Smearing bounds for a quantum plasma of two species

Point charges Z fill space on a rigid background of charge density −3/(4πr_s³), with Coulomb forces, in Hartree units. We bound the ground-state energy per particle, ε, at r_s = 0.04, 0.15, 1.5 and 10.

Species | Fixed share | Z | Mass | Statistics
A | 0.1 | 2 | 1 | Bose
B | 0.9 | 5 | 5 | Fermi, four flavours

Bounds are rounded outwards (lower ones down, upper ones up) unless marked ≈, and each species' trial energy is rounded up. Gaps come from the printed numbers.

Following Lieb and Narnhofer, smear each charge over a radius R, with a share Q(y) of it within yR. By Newton's theorem that lowers the repulsion, and with the self-energies Z²α/R added the electrostatic energy is positive. Here α = (1 + ∫₀¹Q²/y² dy)/2. The background costs ZβR²/(2r_s³) more, with β = ∫₀¹y² dQ. The best R = r_s∛(Zα/β) bounds the potential energy by −cZ^(5/3)/r_s, where c = (3/2)∛(α²β).

(a) The density ∝ (1 + y²) has Q = (5/8)y³ + (3/8)y⁵, so Q²/y² = (25/64)y⁴ + (15/32)y⁶ + (9/64)y⁸. Then 2α = 1 + 5/64 + 15/224 + 1/64 = 65/56, and β = 3/8 + 15/56 = 9/14. So ∛(α/β) = 0.9665 and c ≤ 0.9008.

(b) The density ∝ y(1 − y³) has Q = (7/3)y⁴ − (4/3)y⁷, so Q²/y² = (49/9)y⁶ − (56/9)y⁹ + (16/9)y¹². Then 2α = 1 + 7/9 − 28/45 + 16/117 = 84/65, and β = 14/9 − 28/27 = 14/27. So ∛(α/β) = 1.076 and c ≤ 0.9007.

(c) The density ∝ y²(1 + y²)(1 − y³) has Q = (56/33)y⁵ + (40/33)y⁷ − (35/33)y⁸ − (28/33)y¹⁰, so Q²/y² = (3136/1089)y⁸ + (4480/1089)y¹⁰ − (3920/1089)y¹¹ + (1600/1089)y¹² − (5936/1089)y¹³ + (1225/1089)y¹⁴ − (2240/1089)y¹⁵ + (1960/1089)y¹⁶ + (784/1089)y¹⁸. Then 2α = 1 + 3136/9801 + 4480/11979 − 980/3267 + 1600/14157 − 424/1089 + 245/3267 − 140/1089 + 1960/18513 + 784/20691 = 546792880/452698389, and β = 40/33 + 280/297 − 28/33 − 70/99 = 178/297. So ∛(α/β) = 1.003 and c ≤ 0.9036.

The uniform ball has α = β = 3/5 and c = 9/10, the best of these. Here ⟨Z^(5/3)⟩ = 0.1 × 3.17480 + 0.9 × 14.6201 = 13.4756, which one radius for all would raise to ∛(⟨Z²⟩²⟨Z⟩) = ∛(22.9² × 4.7) = 13.5080. Ideal Fermi seas bound the kinetic energy by (0.9 × 0.0462504)/r_s² ≈ 0.0416254/r_s². From above, fermions take the best of a Fermi sea, a polarized one and a polarized determinant of Gaussians on a bcc lattice while bosons take a Bogoliubov state or a bcc crystal of Gaussians. The species are either mixed but independent, or apart in neutral domains, and the table has each one's energy per particle.

r_s | 0.04 | 0.15 | 1.5 | 10
ε ≥, uniform balls of one radius | −278.0 | −79.20 | −8.087 | −1.216
ε ≥, (a) | −277.5 | −79.08 | −8.075 | −1.214
ε ≥, (b) | −277.5 | −79.07 | −8.074 | −1.214
ε ≥, (c) | −278.4 | −79.33 | −8.100 | −1.218
ε ≥, uniform balls with R ∝ ∛Z | −277.2 | −79.01 | −8.067 | −1.213
A mixed | −7.5 (Bogoliubov) | −2.34 (Bogoliubov) | −0.424 (crystal) | −0.085 (crystal)
B mixed | −140.2 (crystal) | −60.82 (crystal) | −7.806 (crystal) | −1.244 (crystal)
ε ≤, mixed | −126.9 | −54.97 | −7.067 | −1.128
A apart | −18.4 (Bogoliubov) | −6.01 (Bogoliubov) | −0.765 (crystal) | −0.217 (crystal)
B apart | −140.8 (crystal) | −61.53 (crystal) | −7.914 (crystal) | −1.262 (crystal)
ε ≤, apart | −128.5 | −55.97 | −7.199 | −1.157
best gap/(0.9⟨Z^(5/3)⟩/r_s) | 49% | 28% | 11% | 4.6%